The saturation field of a Heisenberg magnet on an infinite strip of fused hexagons

Site i has spin sᵢ and spin vector Sᵢ (ħ = 1). H is the sum of h over all shifts of the site numbers by multiples of 4. When −BΣᵢ Sᵢᶻ is added, the fully polarized state is a ground state exactly when B ≥ B*. Enclose B* for
  (a) h = S₁·S₂ + S₁·S₃ + S₂·S₄ + S₃·S₅ + S₄·S₆, with spin 3/2 on sites 1 and 2; 2 on sites 3 and 4
  (b) h = 2S₁·S₂ + 2S₁·S₃ + S₂·S₄ + 2S₃·S₅ + 3S₄·S₆, with all spins 1/2
  (c) h = 3S₁·S₂ + S₁·S₃ + S₂·S₄ + S₃·S₅ + S₄·S₆, with all spins 1/2
  (d) h = S₁·S₂ + S₁·S₃ + S₂·S₄ + S₃·S₅ + S₄·S₆, with spin 1/2 on sites 1 and 2; 3/2 on sites 3 and 4

Bounds are rounded outwards (lower ones down, upper ones up). Percentages come from the rounded numbers as printed.

(a) Put nᵢ = sᵢ − Sᵢᶻ ≥ 0 and let J be the couplings. Counted from the polarized state, the energy is Σ Jnᵢnⱼ + Σ (B − Σⱼ Jsⱼ)nᵢ plus the transverse exchange. With |A|² = A†A, that exchange is the cross part of W/2, where
  W = |S₁⁺ + S₂⁺|² + (1/6)|2S₁⁺ + 3S₃⁺|² + (1/6)|2S₂⁺ + 3S₄⁺|² + (1/6)|3S₃⁺ + 2S₅⁺|² + (1/6)|3S₄⁺ + 2S₆⁺|² + translates.
The rest of W is Σ κᵢSᵢ⁻Sᵢ⁺, and Sᵢ⁻Sᵢ⁺ = nᵢ(2sᵢ + 1 − nᵢ) ≤ 2sᵢnᵢ. Both W and Σ Jnᵢnⱼ are nonnegative and can be dropped. So no number of flips lowers the energy once B ≥ Σⱼ Jsⱼ + κᵢsᵢ at every site:
site | Σⱼ Jsⱼ | κᵢ | field
1 | 11/2 | 1 + 2/3 + 2/3 = 7/3 | 9
2 | 11/2 | 1 + 2/3 + 2/3 = 7/3 | 9
3 | 3 | 3/2 + 3/2 = 3 | 9
4 | 3 | 3/2 + 3/2 = 3 | 9
So B* ≤ 9.

One magnon, made by Σ uᵢSᵢ⁻, lowers the energy if B < Σ Jsᵢsⱼ(uᵢ − uⱼ)²/Σ sᵢuᵢ². With u = (2, −2, −1, 1) in every cell,
  B* ≥ [(9/4)·4² + 12·3²]/[3·2² + 4·1²] = 9. The bounds meet, so B* = 9.

(b) Now
  W = 2|S₁⁺ + S₂⁺|² + (1/3)|2S₁⁺ + 3S₃⁺|² + (1/6)|2S₂⁺ + 3S₄⁺|² + (1/2)|2S₃⁺ + S₅⁺|² + (1/6)|3S₃⁺ + 2S₅⁺|² + (1/2)|2S₄⁺ + S₆⁺|² + (1/3)|3S₄⁺ + 2S₆⁺|² + translates.
It is enough that B reach these fields:
site | Σⱼ Jsⱼ | κᵢ | field
1 | 3 | 2 + 4/3 + 1/2 + 2/3 = 9/2 | 21/4
2 | 3 | 2 + 2/3 + 1/2 + 4/3 = 9/2 | 21/4
3 | 2 | 3 + 2 + 3/2 = 13/2 | 21/4
4 | 2 | 3/2 + 2 + 3 = 13/2 | 21/4
So B* ≤ 21/4.

With u = (3, −3, −2, 2) in every cell,
  B* ≥ [(1/2)·6² + 2·5²]/[3² + 2²] = 68/13 ≥ 5.2307.

Hence 5.2307 ≤ B* ≤ 5.25, a gap of 0.37% of the lower bound.

(c) Now
  W = 3|S₁⁺ + S₂⁺|² + (5/39)|S₁⁺ + 3S₃⁺|² + (2/13)|S₁⁺ + 4S₃⁺|² + (1/3)|S₂⁺ + 3S₄⁺|² + (1/3)|3S₃⁺ + S₅⁺|² + (5/39)|3S₄⁺ + S₆⁺|² + (2/13)|4S₄⁺ + S₆⁺|² + translates.
It is enough that B reach these fields:
site | Σⱼ Jsⱼ | κᵢ | field
1 | 5/2 | 3 + 5/39 + 2/13 + 1/3 = 47/13 | 56/13
2 | 5/2 | 3 + 1/3 + 5/39 + 2/13 = 47/13 | 56/13
3 | 1 | 15/13 + 32/13 + 3 = 86/13 | 56/13
4 | 1 | 3 + 15/13 + 32/13 = 86/13 | 56/13
So B* ≤ 56/13.

With u = (3, −3, −1, 1) in every cell,
  B* ≥ [(3/4)·6² + 4²]/[3² + 1²] = 43/10 = 4.3.

Hence 4.3 ≤ B* ≤ 4.3077, a gap of 0.18% of the lower bound.

(d) Now
  W = |S₁⁺ + S₂⁺|² + (1/12)|3S₁⁺ + 4S₃⁺|² + (1/12)|3S₂⁺ + 4S₄⁺|² + (2/5)|S₃⁺ + S₅⁺|² + (1/20)|4S₃⁺ + 3S₅⁺|² + (2/5)|S₄⁺ + S₆⁺|² + (1/20)|4S₄⁺ + 3S₆⁺|² + translates.
It is enough that B reach these fields:
site | Σⱼ Jsⱼ | κᵢ | field
1 | 7/2 | 1 + 3/4 + 2/5 + 9/20 = 13/5 | 24/5
2 | 7/2 | 1 + 3/4 + 2/5 + 9/20 = 13/5 | 24/5
3 | 1 | 4/3 + 2/5 + 4/5 = 38/15 | 24/5
4 | 1 | 4/3 + 2/5 + 4/5 = 38/15 | 24/5
So B* ≤ 24/5.

With u = (4, −4, −1, 1) in every cell,
  B* ≥ [(1/4)·8² + 3·5²]/[4² + 3·1²] = 91/19 ≥ 4.7894.

Hence 4.7894 ≤ B* ≤ 4.8, a gap of 0.22% of the lower bound.